A bulk exciton with Rashba coupling in both bands

In effective atomic units, H = ½p² + 0.75(σ_xp_y − σ_yp_x) + 0.1(τ_xp_y − τ_yp_x) − 1/r describes the relative motion at zero total momentum, with Pauli matrices σ and τ for the two carriers and no exchange. Enclose E, the lowest level with J_z = L_z + (σ_z + τ_z)/2 = 0, even parity under x → −x combined with σ_xτ_x and even parity in z, in the 3D continuum.

Bounds are rounded outwards (lower ones down, upper ones up). Gaps and percentages come from the printed numbers.

The mirror parity makes the two helicities equal, so the couplings add. Without the attraction, H₀ has in this sector the lowest band ½p² − √((0.85p_y)² + (0.85p_x)²). Its minimum is at |p| = 0.85, where the energy is E₀ = −0.85²/2 = −0.36125. Below, a label (m, spin) stands for its normalized projection on the mirror sector, so that m = 0 with ↑↓ has the spinor (|↑↓⟩ + |↓↑⟩)/√2.

Absorbing the coupling into a matrix gauge field costs at most (0.7225 + 0.7225)/2, so the diamagnetic inequality gives E ≥ −0.5 − 0.7225 = −1.2225. Giving 0.27p² to the attraction puts its lowest level in this sector, n = 1, at −0.5/0.54. Then the band of H₀ − 0.27p² starts at −0.85²/0.92 = −289/368. Together, E ≥ −1.7113. From above, the trial function e^(−λr) with nℓ, m, spin = 1s, 0, ↑↓ has ⟨H⟩ = 0.5λ² − λ, and λ = 1 gives E ≤ −0.5.

To prove E ≥ ε, show that H − ε has no negative eigenvalue. For a share t of the kinetic energy, write H − ε = [t(p² + λ²)/2 − 1/r] + W. The bracket is diagonal in the Sturmians, which are Coulomb functions with the common exponent λ and ⟨1/r⟩ = 1. Its entries are tλn − 1, with n = radial nodes + ℓ + 1, so only the first few are negative. If W ≥ 0, then W ≥ WP(PWP)⁻¹PW for any projector P (Aronszajn), and with P on a few Sturmians that leaves a finite matrix. For one function φ, with w = ⟨s, Wφ⟩ on each Sturmian s, the determinant changes sign, so that one negative eigenvalue is lifted, if ⟨φ, Wφ⟩ + Σw²/(tλn − 1) < 0. Sturmians left out of a table have w = 0.

Take t = 0.48, λ = 1.5 and ε = −1.24. Then the band of H₀ − 0.24p² starts at −0.85²/1.04 = −289/416. That is at least ε + tλ²/2 = −0.7, so W ≥ 0. For the single Sturmian φ with nℓ, m, spin = 1s, 0, ↑↓,
  Wφ = [0.78/r + 0.115 + 0.75(σ_xp_y − σ_yp_x) + 0.1(τ_xp_y − τ_yp_x)]φ.
The table has each operator's element between s and φ at λ = 1. By scaling, w is their sum with the weights 0.115/1.5 ≈ 0.076667, 0.75 and 0.1, plus 0.78 for s = φ.
s (nℓ, m, spin) | overlap | σ_xp_y − σ_yp_x | τ_xp_y − τ_yp_x | w | tλn − 1 | w²/(tλn − 1)
1s, 0, ↑↓ | 1 | 0 | 0 | 0.8567 | −0.28 | −2.621
2s, 0, ↑↓ | −√2/2 | 0 | 0 | −0.05421 | 0.44 | 0.0067
2p, 1, ↓↓ | 0 | −1 | −1 | −0.8500 | 0.44 | 1.642
The last column and ⟨φ, Wφ⟩ = 0.8567 add up to −0.12 < 0. That lifts the bracket's only negative entry, so E ≥ −1.24.

A mixture φ = Σ c·s does better, at t = 0.4, λ = 1.5 and ε = −1.058. Then the band of H₀ − 0.2p² starts at −0.85²/1.2 = −289/480. That covers ε + tλ²/2 = −0.608. With ⟨X⟩ for ⟨s, Xφ⟩ at λ = 1.5,
  w = ⟨s, Wφ⟩ = 0.9·n·c − 0.067⟨1⟩ + 0.75⟨σ_xp_y − σ_yp_x⟩ + 0.1⟨τ_xp_y − τ_yp_x⟩.
s (nℓ, m, spin) | c | ⟨1⟩ | ⟨σ_xp_y − σ_yp_x⟩ | ⟨τ_xp_y − τ_yp_x⟩ | w | tλn − 1 | w²/(tλn − 1)
1s, 0, ↑↓ | 15 | 10.000 | −7.0000 | −7.0000 | 6.8800 | −0.4 | −118.34
2s, 0, ↑↓ | 0 | −6.2546 | 0 | 0 | 0.41906 | 0.2 | 0.87806
2p, 1, ↓↓ | 7 | 9.3333 | −16.394 | −16.394 | −1.9602 | 0.2 | 19.212
3s, 0, ↑↓ | −1 | −2.00000 | 4.04145 | 4.04145 | 0.86923 | 0.8 | 0.94445
3p, 1, ↓↓ | 0 | −4.6667 | 0 | 0 | 0.31267 | 0.8 | 0.122
3d, 0, ↑↓ | 1 | 2.0000 | −5.7155 | −5.7155 | −2.2922 | 0.8 | 6.5677
4s, 0, ↑↓ | 0 | 1.1547 | 0 | 0 | −0.077365 | 1.4 | 0.00428
4p, 1, ↓↓ | 0 | 0 | 2.0839 | 2.0839 | 1.7713 | 1.4 | 2.2411
4d, 0, ↑↓ | 0 | −0.81650 | 0 | 0 | 0.054706 | 1.4 | 0.00214
4f, 1, ↓↓ | 0 | 0 | −1.8974 | −1.8974 | −1.6128 | 1.4 | 1.8579
Here Σ cw = 86.32 and the last column sums to −86.51. Their total is negative, so E ≥ −1.058.

Now P takes all Sturmians with n ≤ N. The upper bound is Rayleigh–Ritz's in the same shells, with its own λ, and both are checked in interval arithmetic.
N | functions | λ | t | lower | upper | gap/binding | seconds, given λ
1 | 1 | 1.6 | 0.45 | −1.24 | −0.50 | 1.1 | 0.008
2 | 3 | 1.5 | 0.41 | −1.090 | −0.981 | 0.16 | 0.008
3 | 6 | 1.5 | 0.4 | −1.0524 | −1.031 | 0.031 | 0.008
5 | 15 | 1.5 | 0.396 | −1.04561 | −1.04513 | 7.0e-4 | 0.01
7 | 28 | 1.5 | 0.396 | −1.0454591 | −1.0454501 | 1.3e-5 | 0.01
10 | 55 | 1.5 | 0.39 | −1.045456418 | −1.045456398 | 2.9e-8 | 0.01
The binding energy obeys 0.684206398 ≤ E₀ − E ≤ 0.684206418, and relative gaps use its lower end. The earlier lower bounds fall short of the best upper one by 26% (diamagnetic inequality), 97.3% (shared kinetic energy), 28% (one-function projection) and 1.8% (mixture).

Perturbation theory from −1/2 adds −0.7225 (ℓ = 1) at second order. Its total, −1.223, is below the best lower bound by 26% of the binding energy.

Keeping only the lowest angular momenta, at N = 7 and the same λ, with t searched afresh:
max ℓ | its weight in ψ at N = 10 (uncertified) | lower | upper
0 | 0.6211 | −1.23 | −0.49
1 | 0.3369 | −1.080 | −1.001
2 | 0.0345 | −1.0507 | −1.0370
3 | 0.0066 | −1.04613 | −1.0444
4 | 7.4e-4 | −1.045545 | −1.04529

The best Ritz function's moments (uncertified), with the first trial's in brackets, are ⟨1/r⟩ ≈ 1.14 (1.00), ⟨r⟩ ≈ 1.27 (1.50), ⟨σ_xp_y − σ_yp_x⟩ ≈ −1.12 (0), ⟨τ_xp_y − τ_yp_x⟩ ≈ −1.12 (0) and ⟨σ·τ⟩ ≈ 1.00 (1.00).

Other levels, bounded the same way:
sector | level | lower | upper | level − E ≥ | ≤
J_z = 0, odd mirror parity, even in z | 1 | −0.84128 | −0.84127 | 0.20417 | 0.20419
J_z = 1, even in z | 1 | −0.96764 | −0.96763 | 0.07781 | 0.07783
J_z = 2, even in z | 1 | −0.64157 | −0.64155 | 0.40388 | 0.40391

The sector's lowest level of H + g(σ_xp_y − σ_yp_x) is concave in g, and its slope is the mean ⟨σ_xp_y − σ_yp_x⟩. So the chords between lower bounds at ±g and E ≤ −1.045456398 enclose that mean.
g | lower at g | lower at −g | mean ≥ | ≤
0.2 | −1.287154207 | −0.841276470 | −1.21 | −1.02
0.02 | −1.067958302 | −1.023328504 | −1.126 | −1.106
0.002 | −1.047689797 | −1.043226778 | −1.1167 | −1.1148